Counting the bound states of the well e^(−r) − r²e^(−2r)

In the continuum in three dimensions, H = −∇² + V(r) (ħ = 1, mass ½), with V(r) = −300(e^(−r) − r²e^(−2r)). For E = 0, −30 and −80, limit the number N(ℓ) of levels below E with angular momentum ℓ, and the total Σ(2ℓ + 1)N(ℓ).

Limits and their constants are rounded outwards to the digits shown (lower ones down, upper ones up), before being turned into whole counts; bounds on q may have an extra margin. The tables' limits and the percentages come from the printed numbers.

In t = ln r, N(ℓ) counts the levels of −d²/dt² − q below −λ², where λ = ℓ + ½ and q = r²(E − V). At E = 0, q = 300r²(1 − r²e^(−r))e^(−r), which peaks at r ≈ 2.6. As q ≤ 75.01 ≤ 9.5², only ℓ ≤ 8 can count (Hardy). Each nodal interval needs its own share of ∫q₊^p dt, where q₊ = max(q, 0) (Bargmann for p = 1, otherwise Glaser–Martin–Grosse–Thirring):
∫q₊ dt = 375/2 = 187.5, times 1/2, gives N ≤ 93.75/λ
∫q₊² dt = 76320625/6912 ≈ 11042, times 3/16, gives N ≤ 2071/λ³
∫q₊⁴ dt ≈ 5.0334×10⁷, times 945/8192, gives N ≤ 5807000/λ⁷
∫√q₊ dt ≈ 28.800, times 2/π, gives N ≤ 18.34, as V is monotonic (Calogero–Cohn)
Solvable wells in t, with y ∝ r^b, give both limits. Morse's c + A(2y − y²) has ⌈(√A − √(λ² − c))/|b| − ½⌉ levels. Pöschl and Teller's c + Ay/(1 + y)² has ⌈(√(A + b²/4) − 2√(λ² − c))/b − ½⌉ levels. A negative count means none. Interval arithmetic proves:
(a) Aimed at ℓ = 6, y = (r/1.9)^(1/4) allows q ≥ −375.98 + 450(2y − y²), so N ≥ ⌈84.352 − 4√(λ² + 375.98)⌉.
(b) Aimed at ℓ = 0, y = (r/2.6)^(3/4) allows q ≥ −14.6 + 89(2y − y²), so N ≥ ⌈12.078 − 4√(λ² + 14.6)/3⌉.
(c) Aimed at ℓ = 0, y = (r/1.8)^(3/2) allows q ≤ 356y/(1 + y)², so N ≤ ⌈12.089 − 4λ/3⌉.
The table has the three integral limits that depend on λ, which are to be rounded down, and the lettered ones, which are to be rounded up. Then come the range that all the limits prove, Calogero and Cohn's included, and the true N from a validated node count.
ℓ | p=1 | p=2 | p=4 | (a) | (b) | (c) | proved | N
0 | 187.5 | 16600 | 744000000 | 6.76 | 6.93 | 11.43 | 7–12 | 9
1 | 62.5 | 614 | 340000 | 6.55 | 6.60 | 10.09 | 7–11 | 8
2 | 37.5 | 133 | 9520 | 6.14 | 5.98 | 8.76 | 7–9 | 7
3 | 26.8 | 48.4 | 903 | 5.53 | 5.16 | 7.43 | 6–8 | 7
4 | 20.9 | 22.8 | 156 | 4.72 | 4.20 | 6.09 | 5–7 | 6
5 | 17.1 | 12.5 | 38.2 | 3.73 | 3.14 | 4.76 | 4–5 | 5
6 | 14.5 | 7.55 | 11.9 | 2.54 | 2.02 | 3.43 | 3–4 | 3
7 | 12.5 | 4.91 | 4.36 | 1.19 | 0.85 | 2.09 | 2–3 | 2
8 | 11.1 | 3.38 | 1.82 | −0.34 | −0.35 | 0.76 | 0–1 | 0
The total, 295, is bracketed by 7 + 21 + 35 + 42 + 45 + 44 + 39 + 30 = 263 and 12 + 33 + 45 + 56 + 63 + 55 + 52 + 45 + 17 = 378. For ℓ ≤ 8, Bargmann alone allows 1656, and all the integrals 750. Numerically, as λ rises from ½, N drops at λ ≈ 1.087, 2.358, 3.502, 4.552, 5.523, 6.416, 7.229, 7.950 and 8.461. These have Σλ ≈ 47.078 and Σλ³ ≈ 2070.2, which are 50% and 99.96% of their Lieb–Thirring limits, 93.75 and 2071.

At E = −30, q = 30r²(−1 + 10e^(−r) − 10r²e^(−2r)), which peaks at r ≈ 0.83 and vanishes at 1.58. As q ≤ 42.39 ≤ 7.5², only ℓ ≤ 6 can count. The integrals are about 59.416, 1758.8, 2228400 and 13.418, so N ≤ 29.71/λ, 329.8/λ³, 257100/λ⁷ and 8.55.
(a) Aimed at ℓ = 4, y = r/0.83 allows q ≥ −25.33 + 67(2y − y²), so N ≥ ⌈7.685 − √(λ² + 25.33)⌉.
(b) Aimed at ℓ = 0, y = (r/0.88)^(3/2) allows q ≥ −0.78 + 42(2y − y²), so N ≥ ⌈3.820 − 2√(λ² + 0.78)/3⌉.
(c) Aimed at ℓ = 4, y = (r/0.77)³ allows q ≤ 8.84 + 144y/(1 + y)², so N ≤ ⌈3.532 − 2√(λ² − 8.84)/3⌉ for λ² > 8.84.
(d) Aimed at ℓ = 0, y = (r/0.61)^(5/2) allows q ≤ 0.2 + 236y/(1 + y)², so N ≤ ⌈5.666 − 4√(λ² − 0.2)/5⌉.
ℓ | p=1 | p=2 | p=4 | (a) | (b) | (c) | (d) | proved | N
0 | 59.5 | 2640 | 33000000 | 2.62 | 3.14 | none | 5.49 | 4–6 | 4
1 | 19.9 | 97.8 | 15100 | 2.43 | 2.65 | none | 4.53 | 3–5 | 3
2 | 11.9 | 21.2 | 422 | 2.06 | 2.05 | none | 3.70 | 3–4 | 3
3 | 8.49 | 7.70 | 39.97 | 1.55 | 1.41 | 2.31 | 2.89 | 2–3 | 2
4 | 6.61 | 3.62 | 6.89 | 0.93 | 0.76 | 1.29 | 2.09 | 1–2 | 2
5 | 5.41 | 1.99 | 1.69 | 0.22 | 0.10 | 0.45 | 1.29 | 1 | 1
6 | 4.58 | 1.21 | 0.53 | −0.54 | −0.56 | −0.32 | 0.48 | 0 | 0
The total, 71, is bracketed by 4 + 9 + 15 + 14 + 9 + 11 = 62 and 6 + 15 + 20 + 21 + 18 + 11 = 91.

At E = −80, q = 20r²(−4 + 15e^(−r) − 15r²e^(−2r)), which peaks at r ≈ 0.56 and vanishes at 0.914. As q ≤ 19.03 ≤ 4.5², only ℓ ≤ 3 can count. The integrals are about 23.637, 308.76, 78017 and 8.1606, so N ≤ 11.82/λ, 57.90/λ³, 9000/λ⁷ and 5.20.
(a) Aimed at ℓ = 0, y = (r/0.56)^(3/2) allows q ≥ −1.01 + 19(2y − y²), so N ≥ ⌈2.405 − 2√(λ² + 1.01)/3⌉.
(b) Aimed at ℓ = 2, y = (r/0.5)³ allows q ≤ 2.3 + 72y/(1 + y)², so N ≤ ⌈2.373 − 2√(λ² − 2.3)/3⌉ for λ² > 2.3.
(c) Aimed at ℓ = 0, y = (r/0.43)^(5/2) allows q ≤ 0.1 + 92y/(1 + y)², so N ≤ ⌈3.370 − 4√(λ² − 0.1)/5⌉.
ℓ | p=1 | p=2 | p=4 | (a) | (b) | (c) | proved | N
0 | 23.7 | 464 | 1160000 | 1.65 | none | 3.07 | 2–4 | 2
1 | 7.88 | 17.2 | 527 | 1.20 | none | 2.20 | 2–3 | 2
2 | 4.73 | 3.71 | 14.8 | 0.60 | 1.05 | 1.39 | 1–2 | 1
3 | 3.38 | 1.36 | 1.40 | −0.03 | 0.28 | 0.59 | 0–1 | 1
The total, 20, is bracketed by 2 + 6 + 5 = 13 and 4 + 9 + 10 + 7 = 30.